Ground state of a quantum tree with six Dirichlet ends

The wires are AB, BC, CD, CE, DF, DG, FH, FI, HJ, IK, JL, AO, AO, BO, HO, IO, JO of length 1. On each, the Hamiltonian is −d²/dx². At an end marked O, ψ = 0. At the vertices A to L, ψ is continuous and its outgoing slopes add up to zero. Bound the lowest level λ₁.

Bounds are rounded outwards (lower ones down, upper ones up), and the tabulated energies are rounded up. Gaps come from the printed bounds.

The total length is 17, and cutting CE, DG, IK or JL would isolate a part from O, so rearrangement onto an interval with one free end gives λ₁ ≥ π²/1156 ≥ 0.00853.

The torsion function w solves −w″ = 1. Its vertex values, named after the vertices, obey Σ(own − neighbour's)/ℓ = Σℓ/2, summed over a vertex's wires, of lengths ℓ:

6A − 2B = 3
−2A + 6B − 2C = 3
−2B + 6C − 2D − 2E = 3
−2C + 6D − 2F − 2G = 3
−2C + 2E = 1
−2D + 6F − 2H − 2I = 3
−2D + 2G = 1
−2F + 6H − 2J = 3
−2F + 6I − 2K = 3
−2H + 6J − 2L = 3
−2I + 2K = 1
−2J + 2L = 1

So (A, B, C, D, E, F, G, H, I, J, K, L) = (351, 681, 1320, 1463, 1444, 1110, 1587, 692, 803, 594, 927, 718)/248.

wire | ℓ | w, with x from the first end | maximum | ∫w | ∫w²
AB | 1 | 351/248 + 227x/124 − x²/2 | 2.746 at B | 2.16398 | 4.8317
BC | 1 | 681/248 + 763x/248 − x²/2 | 165/31 at C | 4.11761 | 17.5093
CD | 1 | 165/31 + 267x/248 − x²/2 | 5.899 at D | 5.69422 | 32.4532
CE | 1 | 165/31 + x − x²/2 | 5.823 at E | 5.65591 | 32.0116
DF | 1 | 1463/248 − 229x/248 − x²/2 | 5.899 at D | 253/48 | 27.9519
DG | 1 | 1463/248 + x − x²/2 | 6.399 at G | 6.23253 | 38.8666
FH | 1 | 555/124 − 147x/124 − x²/2 | 4.476 at F | 3.71640 | 14.0497
FI | 1 | 555/124 − 183x/248 − x²/2 | 4.476 at F | 3.94019 | 15.6542
HJ | 1 | 173/62 + 13x/124 − x²/2 | 2.796 at x = 13/124 | 2.67608 | 7.1758
IK | 1 | 803/248 + x − x²/2 | 3.738 at K | 3.57124 | 12.7760
JL | 1 | 297/124 + x − x²/2 | 2.895 at L | 2.72849 | 7.4669
AO | 1 | 351/248 − 227x/248 − x²/2 | 1.415 at A | 0.79099 | 0.7940
AO | 1 | 351/248 − 227x/248 − x²/2 | 1.415 at A | 0.79099 | 0.7940
BO | 1 | 681/248 − 557x/248 − x²/2 | 2.746 at B | 1.45632 | 2.7506
HO | 1 | 173/62 − 71x/31 − x²/2 | 2.790 at H | 1.47849 | 2.8362
IO | 1 | 803/248 − 679x/248 − x²/2 | 3.238 at I | 1.70228 | 3.7728
JO | 1 | 297/124 − 235x/124 − x²/2 | 2.395 at J | 1.28091 | 2.1202

For a positive function, the least value of −w″/w is a lower bound (Barta), so λ₁ ≥ 1/max w ≥ 0.1562. As a trial state, w gives λ₁ ≤ ∫w/∫w² ≈ 53.2675/223.815, at most 0.2380.

A bound on λ₂ comes from the trace of the Green function. Between vertices it is the inverse R of the conductance matrix, and 248R has the lower triangle

A: 97
B: 43 129
C: 32 96 256
D: 21 63 168 273
E: 32 96 256 168 504
F: 10 30 80 130 80 180
G: 21 63 168 273 168 130 521
H: 4 12 32 52 32 72 52 128
I: 5 15 40 65 40 90 65 36 169
J: 2 6 16 26 16 36 26 64 18 156
K: 5 15 40 65 40 90 65 36 169 18 417
L: 2 6 16 26 16 36 26 64 18 156 18 404

Setting ψ = 0 at all vertices lowers no level, and reduces Σ1/λₙ by T = Σℓ(Rᵤᵤ + Rᵤᵥ + Rᵥᵥ)/3 = (269 + 481 + 697 + 1016 + 583 + 1067 + 380 + 439 + 348 + 755 + 716 + 97 + 97 + 129 + 128 + 169 + 156)/744 = 2509/248. It leaves the lowest levels π² and π². So 1/λ₁ ≤ T + 1/π², or λ₁ ≥ 0.09786, and 1/λ₂ ≤ T + 2/π² − 1/0.2380, or λ₂ ≥ 0.163. That fails to clear 0.2380.

Grounding one more vertex (ψ = 0 there) gives a lowest level of at most λ₂. The new torsion function peaks at 6.093 for A, 5.058 for B, 93/32 for C, 7/3 for D, 107/24 for E, 23/6 for F, 3.759 for G, 5.266 for H, 67/13 for I, 6 for J, 5.817 for K and 6.213 for L. With D grounded it has A = 25/26, B = 18/13, C = 22/13, E = 57/26, F = 5/3, G = 1/2, H = 5/3, I = 11/6, J = 11/6, K = 7/3, L = 7/3 and peaks at K and at L, so Barta gives λ₂ ≥ 0.428.

The energy of w is 53.2675/223.815 ≈ 0.2380, and its variance is 17/223.815 − 0.2380² ≈ 0.01931. Temple's bound is 0.2380 − 0.01931/(0.428 − 0.2380), so λ₁ ≥ 0.1363, no better than Barta's 0.1562. Each further step solves −v″ = w and replaces w by v. The table gives its energy and variance, and Temple's bound both with λ₂ ≥ 0.428 and with λ₂ ≥ 0.582, which an exact count of levels proves.

step | upper | variance | lower, with 0.428 | with 0.582 | smaller gap/upper | time so far
1 | 0.2380 | 0.01931 | 0.1363 | 0.1818 | 24% | <1 ms
2 | 0.22392 | 0.000629 | 0.2208 | 0.2221 | 0.81% | 2 ms
3 | 0.22280 | 6.2×10⁻⁵ | 0.22249 | 0.22262 | 0.081% | 5 ms
4 | 0.2226621 | 8.0×10⁻⁶ | 0.222623 | 0.222639 | 0.010% | 8 ms